Levels of the one-dimensional well (1 + x)e^(−x²), from integrals of the potential

On the whole line, H = −d²/dx² − g v(x), with v = (1 + x)e^(−x²). Write its levels as −κ², with κ₁ > κ₂ > …. Bound κ₁ for g = 0.4, 1.2, 3.1, 6, 10 and 30, using only integrals of v and its derivatives. Relative errors are in brackets.

Bounds are rounded outwards (lower ones down, upper ones up). Percentages come from the printed numbers.

The Faddeev–Zakharov trace identities say that Σκ = I₁ + m₀, Σκ³ = I₃ − 3m₂, Σκ⁵ = I₅ + 5m₄ and Σκ⁷ = I₇ − 7m₆. The I are the Korteweg–de Vries integrals below, and mₙ = −∫₀^∞ kⁿ ln|t(k)| dk/π, where t is the transmission amplitude. Since |t| ≤ 1, the mₙ are moments of a positive measure, and dropping them gives bounds that alternate in direction.

Here v′ = (1 − 2x − 2x²)e^(−x²) and v″ = (−2 − 6x + 4x² + 4x³)e^(−x²). Over the whole line, and enclosed in interval arithmetic,
∫v = √π ≈ 1.772454
∫v² = 5√2 √π/8 ≈ 1.5666427
∫v³ = √3 √π/2 ≈ 1.534990
∫v⁴ = 115√π/128 ≈ 1.592439
∫v′² = 7√2 √π/8 ≈ 2.1932997
∫vv′² = 4√3 √π/9 ≈ 1.3644356
∫v″² = 27√2 √π/8 ≈ 8.459870

I₁ = (1/4)∫gv ≈ 0.4431135g
I₃ = (3/16)∫g²v² ≈ 0.2937455g²
I₅ = (5/32)∫(g³v³ − g²v′²/2) ≈ 0.2398422g³ − 0.1713515g²
I₇ = (35/256)∫(g⁴v⁴ − 2g³vv′² + g²v″²/5) ≈ 0.2177163g⁴ − 0.3730879g³ + 0.2313246g²

For g ≤ 3.1 there is exactly one level: I₁ > 0 requires one, a wall at x = 0.45 removes at most one, and a validated node count finds none on either side of it. So κ₁ lies above I₁ and I₅^(1/5) (if I₅ > 0), and below I₃^(1/3) and I₇^(1/7). Cauchy–Schwarz does better: m₂² ≤ m₀m₄ raises the lower bound, and m₄² ≤ m₂m₆ lowers the upper one. Errors are measured from the middle of the node count's interval.
- g = 0.4: the four integrals are about 0.177245, 0.0469993, −0.0120663 and 0.0187078. So κ₁ is above 0.177 (41%), and below 0.361 (21%) and 0.567 (90%). Cauchy–Schwarz leaves 0.230 (23%) to 0.329 (10%), and node counting gives 0.2987 < κ₁ < 0.2988.
- g = 1.2: the four integrals are about 0.531736, 0.422994, 0.167701 and 0.139868. So κ₁ is above 0.531 (27%) and 0.699 (3.4%), and below 0.751 (3.8%) and 0.756 (4.5%). Cauchy–Schwarz leaves 0.710 (1.9%) to 0.7282 (0.66%), and node counting gives 0.72345 < κ₁ < 0.72346.
- g = 3.1: the four integrals are about 1.37365, 2.82289, 5.49845 and 11.2149. So κ₁ is above 1.373 (2.6%) and 1.4062 (0.21%), and below 1.4133 (0.29%) and 1.4125 (0.23%). Cauchy–Schwarz leaves 1.4072 (0.14%) to 1.40954 (0.023%), and node counting gives 1.409213 < κ₁ < 1.409214.

With any number of levels, κ₁³ ≤ I₃, κ₁⁷ ≤ I₇ and κ₁² ≥ I₅/I₃. If κ₁³ has to exceed I₃/2, then κ₁⁵ + (I₃ − κ₁³)^(5/3) ≥ I₅ is stronger.
- g = 6: the four integrals are about 2.65868, 10.5748, 45.6373 and 209.901. So κ₁ is below 2.195 (2.3%) and 2.14643 (0.044%), and above 2.077 (3.2%) and 2.1411 (0.20%). As I₁ exceeds the best upper bound, there are at least two levels. Node counting gives 2.145475 < κ₁ < 2.145476, and numerically κ ≈ 2.145 and 0.8191, whose cubes make up 99% of I₃.
- g = 10: the four integrals are about 4.43114, 29.3746, 222.707 and 1827.21. So κ₁ is below 3.09 (6.0%) and 2.9240 (0.27%), and above 2.75 (5.7%) and 2.9128 (0.11%). As I₁ exceeds the best upper bound, there are at least two levels. Node counting gives 2.91608 < κ₁ < 2.91609, and numerically κ ≈ 2.916 and 1.648, whose cubes make up 99.6% of I₃.
- g = 30: the four integrals are about 13.2934, 264.371, 6321.52 and 166485. So κ₁ is below 6.42 (18%) and 5.58 (2.7%), and above 4.88 (10%). As I₁ exceeds twice the best upper bound, there are at least three levels. Node counting gives 5.435 < κ₁ < 5.436, and numerically κ ≈ 5.436, 4.236, 2.913 and 1.321, whose cubes make up 99.7% of I₃.